Heat-bath dynamics of the Blume–Emery–Griffiths chain

Each site of an infinite chain has a spin +, 0 or −. A configuration's weight has a factor 4 for each bond ++ or −−, 1/2 for each bond +− or −+, 2 for each spin 0 and 2 for each spin +. At rate 1 each site is redrawn given all the others. Bound the generator's gap Δ in equilibrium.

All bounds are rounded outwards (lower ones down, upper ones up). The percentage width comes from the printed bounds.

Minus the generator is H = Σhᵢ, with projectors hᵢ = 1 − (conditional average over site i). In each context, with a dot for that site, the odds of +:0:− are
128:8:1 in +·+
16:4:1 in +·0 0·+
2:1:1 in +·− −·+
2:2:1 in 0·0
1:2:4 in 0·− −·0
1:4:32 in −·−

Path coupling gives Δ ≥ κ if a one-site difference between two copies always heals faster, by κ, than it spreads. The difference heals at rate 1, and spreads at the total variation by which it shifts a neighbour's law. When the site beyond is +, 0, −, that is:
difference | either side | worst total
+/0 | 496/2877, 38/105, 5/14 | 76/105
+/− | 119/274, 13/21, 91/148 | 26/21
0/− | 11/42, 13/35, 76/259 | 26/35
So κ = 1 − 26/21 = −5/21, which fails.

On 2 free sites (in parentheses) between fixed ones, the slowest blocks of H are
0(++,+0,+−,0+,00,0−,−+,−0,−−)0: [[50,−20,−5,−20,0,0,−5,0,0], [−80,148,−5,0,−42,0,0,−21,0], [−80,−20,190,0,0,−30,0,0,−60], [−80,0,0,148,−42,−21,−5,0,0], [0,−42,0,−42,126,−21,0,−21,0], [0,0,−15,−42,−42,159,0,0,−60], [−80,0,0,−20,0,0,190,−30,−60], [0,−42,0,0,−42,0,−15,159,−60], [0,0,−15,0,0,−30,−15,−30,90]]/105, characteristic polynomial x(x − 2)⁴(105x² − 133x + 38)(105x² − 287x + 192), eigenvalues 0, 0.435, 0.831, 1.17, 1.56, …
0(++,+0,+−,0+,00,0−,−+,−0,−−)− (and 1 more with this spectrum): characteristic polynomial x(x − 2)⁴(15540x⁴ − 62160x³ + 87979x² − 51638x + 10379), eigenvalues 0, 0.436, 0.858, 1.14, 1.56, …

A short certificate, checked exactly, is M = 0.5{h₁,h₂} + 0.5{h₂,h₃} + {h₁,h₃} + ΣᵢΣ_P aᵢ(P) Pᵢ ≥ 0, where h = ΣP, with one projector P for each context:
context | a₁, a₂, a₃ | 1 − Σa
+·+ | 0.4, 0.2, 0.35 | 0.05
+·0 | 0.15, 0.4, 0.4 | 0.05
+·− | 0.1, 0.45, 0.4 | 0.05
0·+ | 0.35, 0.4, 0.2 | 0.05
0·0 | 0.25, 0.5, 0.2 | 0.05
0·− | 0.23, 0.6, 0.12 | 0.05
−·+ | 0.4, 0.45, 0.1 | 0.05
−·0 | 0.18, 0.55, 0.22 | 0.05
−·− | 0.2, 0.6, 0.15 | 0.05
The anticommutators have total weight 1 at each distance up to 2, as in H², and farther terms commute and have products ≥ 0. So the translates of M add up to at most H² − 0.05H, and Δ ≥ 0.05.

The transfer matrix on +, 0, − is [[16,4,1], [4,4,2], [2,4,8]]/2. From 2x³ − 28x² + 99x − 70 = 0 its top eigenvalue is 8.858, with left vector (1, 0.3422, 0.1734) and right (1, 0.3422, 0.3467). Unrounded, these give P(++) = 0.767, P(+0) = 0.066, P(+−) = 0.017, P(0+) = 0.066, P(00) = 0.022, P(0−) = 0.011, P(−+) = 0.017, P(−0) = 0.011, P(−−) = 0.023.

Upper bounds. A test function Σₓe^(ikx)uₓ gives Δ ≤ f/S, its Dirichlet form over its variance, per site. Below, [w] is 1 where the string w occurs and 0 elsewhere. For u = spin at k = 0, f sums probability × rate × |change|² over one direction of each move that contributes: +(0→+)+ 0.0433 × 128/137 × 1; +(0→+)0 0.0148 × 16/21 × 1; +(0→+)− 0.00751 × 1/2 × 1; +(−→+)+ 0.00541 × 128/137 × 4; +(−→+)0 0.00370 × 16/21 × 4; +(−→+)− 0.00751 × 1/2 × 4; +(−→0)+ 0.00541 × 8/137 × 1; +(−→0)0 0.00370 × 4/21 × 1; +(−→0)− 0.00751 × 1/4 × 1; 0(0→+)+ 0.0148 × 16/21 × 1; 0(0→+)0 0.00507 × 2/5 × 1; 0(0→+)− 0.00257 × 1/7 × 1; 0(−→+)+ 0.00370 × 16/21 × 4; 0(−→+)0 0.00254 × 2/5 × 4; 0(−→+)− 0.00514 × 1/7 × 4; 0(−→0)+ 0.00370 × 4/21 × 1; 0(−→0)0 0.00254 × 2/5 × 1; 0(−→0)− 0.00514 × 2/7 × 1; −(0→+)+ 0.00751 × 1/2 × 1; −(0→+)0 0.00257 × 1/7 × 1; −(0→+)− 0.00130 × 1/37 × 1; −(−→+)+ 0.00751 × 1/2 × 4; −(−→+)0 0.00514 × 1/7 × 4; −(−→+)− 0.0104 × 1/37 × 4; −(−→0)+ 0.00751 × 1/4 × 1; −(−→0)0 0.00514 × 2/7 × 1; −(−→0)− 0.0104 × 4/37 × 1. S is the Fourier sum of the covariances at all distances, and both come from unrounded values. The best few distinct bounds from each length of string, with k the best multiple of π/2 or π/3 for each u:
u | mean | covariance at distance 0, 1, … | k | S | f | Δ ≤
spin | 0.798 | 0.263, 0.120, 0.0562 | 0 | 0.716 | 0.168 | 0.235
[+] | 0.849 | 0.128, 0.0456, 0.0200 | 0 | 0.2946 | 0.09433 | 0.321
[−] | 0.0511 | 0.0485, 0.0205, 0.00943 | 0 | 0.125 | 0.0315 | 0.252
[+] − [0] | 0.750 | 0.386, 0.0959, 0.0362 | 0 | 0.712 | 0.325 | 0.457
[++] | 0.767 | 0.179, 0.104, 0.0372 | 0 | 0.523 | 0.225 | 0.431
[−−] | 0.0231 | 0.0225, 0.00988, 0.00417 | 0 | 0.0579 | 0.0213 | 0.368
[+++] | 0.693 | 0.213, 0.146, 0.0851 | 0 | 0.7853 | 0.4055 | 0.517
[−−−] | 0.0104 | 0.0103, 0.00459, 0.00202 | 0 | 0.02671 | 0.01287 | 0.482
Optimizing u on 2, 3, 4, 5 sites (6, 18, 54, 162 parameters, 0.1 s) gives Δ ≤ 0.213, 0.204, 0.200, 0.198 at k = 0.

Lower bounds. Let εₘ be the least nonzero level of m consecutive terms with the worst fixed boundary. Terms more than 1 apart commute, so their products are ≥ 0, and ‖h‖ ≤ 1. Squaring the block and adding its translates, as Knabe did, then gives Δ ≥ (mεₘ − 1)/(m − 1), which no length below makes positive. Gosset and Mozgunov's weights j(m + 1 − j) on the terms give (35/32)(ε₅ − 1/7) at m = 5. More flexibly, a semidefinite program makes Σᵢⱼhᵢhⱼ/(m − |i − j|) − γΣhᵢ/m + Y⊗1 − 1⊗Y ≥ 0 on the block, where Y acts on the excited states of m − 1 terms, within each class of strings that they connect. Over all translates Y cancels and only distant products are missing, so H² ≥ γH and Δ ≥ γ.
m | largest matrix | εₘ ≥ | that boundary | Gosset–Mozgunov | unknowns in Y | γ | seconds
2 | 9 | 0.4353 | 0…0 | none | 27 | 0.0184 | 0.05
3 | 27 | 0.2700 | 0…− | none | 324 | 0.0860 | 0.2
4 | 81 | 0.1937 | −…− | none | 3159 | 0.123 | 8
5 | 243 | 0.1610 | −…− | 0.0198 | – | not run | 0.4

What mattered at m = 3. Each version of that inequality is limited by a worst block state (uncertified), whose products at distance 0, 1, … add up to about the best γ, in units of its energy. With Y = 0 it has 25, 50, 25% of its energy on successive terms (averaged over degenerate states), whereas Y forces equal shares.
version | % of its energy in the leading contexts | products by distance | γ
Y = 0 | 0·−: 16.1, −·0: 16.1, +·−: 15.3, −·+: 15.3, the rest: 37.2 | 1.000, −1.097, 0.008 | none
no products beyond distance 1 | +·−: 18, −·+: 18, −·−: 15, 0·−: 14, the rest: 35 | 1.0000, −0.9648 | 0.0352
full | +·−: 20, −·+: 20, −·−: 13, 0·−: 12, the rest: 35 | 1.0000, −0.9378, 0.0238 | 0.0860

So 0.123 ≤ Δ ≤ 0.198, a width of 38% of the upper bound.